¹³⁶Xe in the g7/2–d5/2–d3/2–h11/2–s1/2 shell model with a surface delta force, spin 0

¹³⁶Xe is modelled as four protons outside an inert ¹³²Sn core, in the finite basis of the orbits 0g7/2, 1d5/2, 1d3/2, 0h11/2 and 2s1/2 at ε = 0, 1, 2.4, 2.8 and 3 MeV. They interact only through the surface delta force −4πA δ(Ω₁₂), with all radial integrals set to 1 and A = 0.12 MeV. Bound E, the lowest of the 69 levels with spin I = 0 and either parity.

Bounds are rounded outwards (lower ones down, upper ones up). Gaps come from the printed numbers, and each set of other percentages is rounded to sum to 100%, counting any unlisted rest.

Some diagonal elements of the interaction V, in MeV:
g7/2–g7/2, J = 0, 2, 4, 6: −0.48, −0.11, −0.06, −0.03
g7/2–d5/2, J = 1…6: 0, −0.03, 0, −0.06, 0, −0.17
g7/2–d3/2, J = 2…5: −0.25, 0, −0.08, 0
d5/2–d5/2, J = 0, 2, 4: −0.36, −0.08, −0.03
d5/2–d3/2, J = 1…4: 0, −0.04, 0, −0.14
d3/2–d3/2, J = 0, 2: −0.24, −0.05
Between J = 0 pairs in g7/2, d5/2, d3/2, h11/2, s1/2, V ≈ [−0.48, −0.42, −0.34, −0.59, −0.24; −0.42, −0.36, −0.29, −0.51, −0.21; −0.34, −0.29, −0.24, −0.42, −0.17; −0.59, −0.51, −0.42, −0.72, −0.29; −0.24, −0.21, −0.17, −0.29, −0.12].

Average over all determinants of (g7/2)⁴. Pair counts times means of the unrounded V are 6·(−0.069) for g7/2–g7/2. With Σε = 0, this centroid, taken without regard to spin, is −0.41.

H is the sum over 6 pairs of V + (ε₁ + ε₂)/3, whose lowest eigenvalues are at least −1.117 (J = 0⁺), −0.302 (J = 2⁺), −0.117 (J = 4⁺) and −0.053 (J = 6⁺). So E ≥ 6·(−1.117) ≥ −6.71. By Yang's bound one pair state holds at most 4·30/(2·32) = 15/8 pairs, so filling the multiplets gives E ≥ (15/8)·(−1.117) + (33/8)·(−0.302) ≥ −3.35.

Minimizing ⟨H⟩ over two-body density matrices that obey necessary conditions gives a lower bound. Coupled to good angular momentum, the matrix has 160 entries, with ⟨I²⟩ = 0. D, Q and G require ⟨O†O⟩ ≥ 0 for O = aa, a†a† and a†a, and T1 and T2 require ⟨O†O + OO†⟩ ≥ 0 for a†a†a† and a†a†a, in blocks labelled by the rank and parity of O. Where a row's optimum clearly violates a block not yet imposed, one is named.
conditions | blocks, largest size | E ≥ | gap | violated eigenvalue | time
D | 17, 9 | −3.7171 | 260% | G(1⁺): −0.41 | 70 ms
DQ | 34, 9 | −3.7171 | 260% | G(1⁺): −0.41 | 0.1 s
DG | 37, 14 | −1.3501 | 2.2% | T2(1/2⁺): −0.0028 | 0.3 s
DQG | 54, 14 | −1.3501 | 2.2% | T2(1/2⁺): −0.0028 | 0.4 s
+T1 | 81, 37 | −1.3501 | 2.2% | T2(1/2⁺): −0.0028 | 2 s
+T2 | 112, 118 | −1.3314 | 0.20% | – | 32 s
From above, seniority 0 (14 states, 20 ms) gives −1.3209 and diagonalization in the better parity sector (1,504 states, 80 ms) gives −1.3296. So −1.3314 ≤ E ≤ −1.3296 MeV, with the lower bound from the +T2 row, whose own certificate isn't printed. Gaps to that upper bound are shares of 0.9196 MeV, the trial state's gain below the centroid.

In the trial state, the DQG certificate's squares make up its gap of 0.0205 MeV (D 66%, G 34%). Of its 20 G blocks, these matter most. Listed, from unrounded values, are the lowest eigenvalue at the DQ optimum, the MeV lost if the block is dropped, its squares' value in the trial state, and the main transitions in its leading square (where that is well determined).
block | eigenvalue | loss | value | transitions
(1⁺) | −0.41 | 0.17 | 0.001 | –
(5⁺) | −0.37 | 0.12 | 0.001 | 95% h11/2→h11/2, 4% g7/2→g7/2
(3⁺) | −0.38 | 0.041 | 0.002 | 88% h11/2→h11/2, 5% g7/2→g7/2
(2⁻) | −0.19 | 0.011 | <0.001 | 99% h11/2→g7/2

The orbits' occupations (uncertified), and the number of pairs in the fullest J = 0 state:
optimum | g7/2 | d5/2 | d3/2 | h11/2 | s1/2 | pairs
DQ | 2.27 | 0.68 | 0.20 | 0.77 | 0.08 | 4.44
DQG | 3.71 | 0.18 | 0.03 | 0.06 | 0.01 | 1.55
+T1 | 3.71 | 0.18 | 0.03 | 0.06 | 0.01 | 1.55
+T2 | 3.72 | 0.18 | 0.03 | 0.06 | 0.01 | 1.56
seniority 0 | 3.72 | 0.18 | 0.03 | 0.06 | 0.01 | 1.57
diagonalization | 3.72 | 0.18 | 0.03 | 0.06 | 0.01 | 1.56

The lowest level of each of these spins, with the same H, has these two lower bounds and upper bound:
I | DQG | +T2 | E ≤
0 | −1.36 | −1.34 | −1.32
2 | −1.31 | −1.27 | −0.78
4 | −1.21 | −1.10 | −0.69
6 | −1.02 | −0.80 | −0.66
8 | −0.70 | −0.36 | −0.30
10 | 0.01 | 0.52 | 0.56
Above the I = 0 level, I = 2 lies at 0.05 to 0.56, I = 4 lies at 0.22 to 0.65 and I = 6 lies at 0.52 to 0.68 MeV, and I = 8 and 10 lie above it too.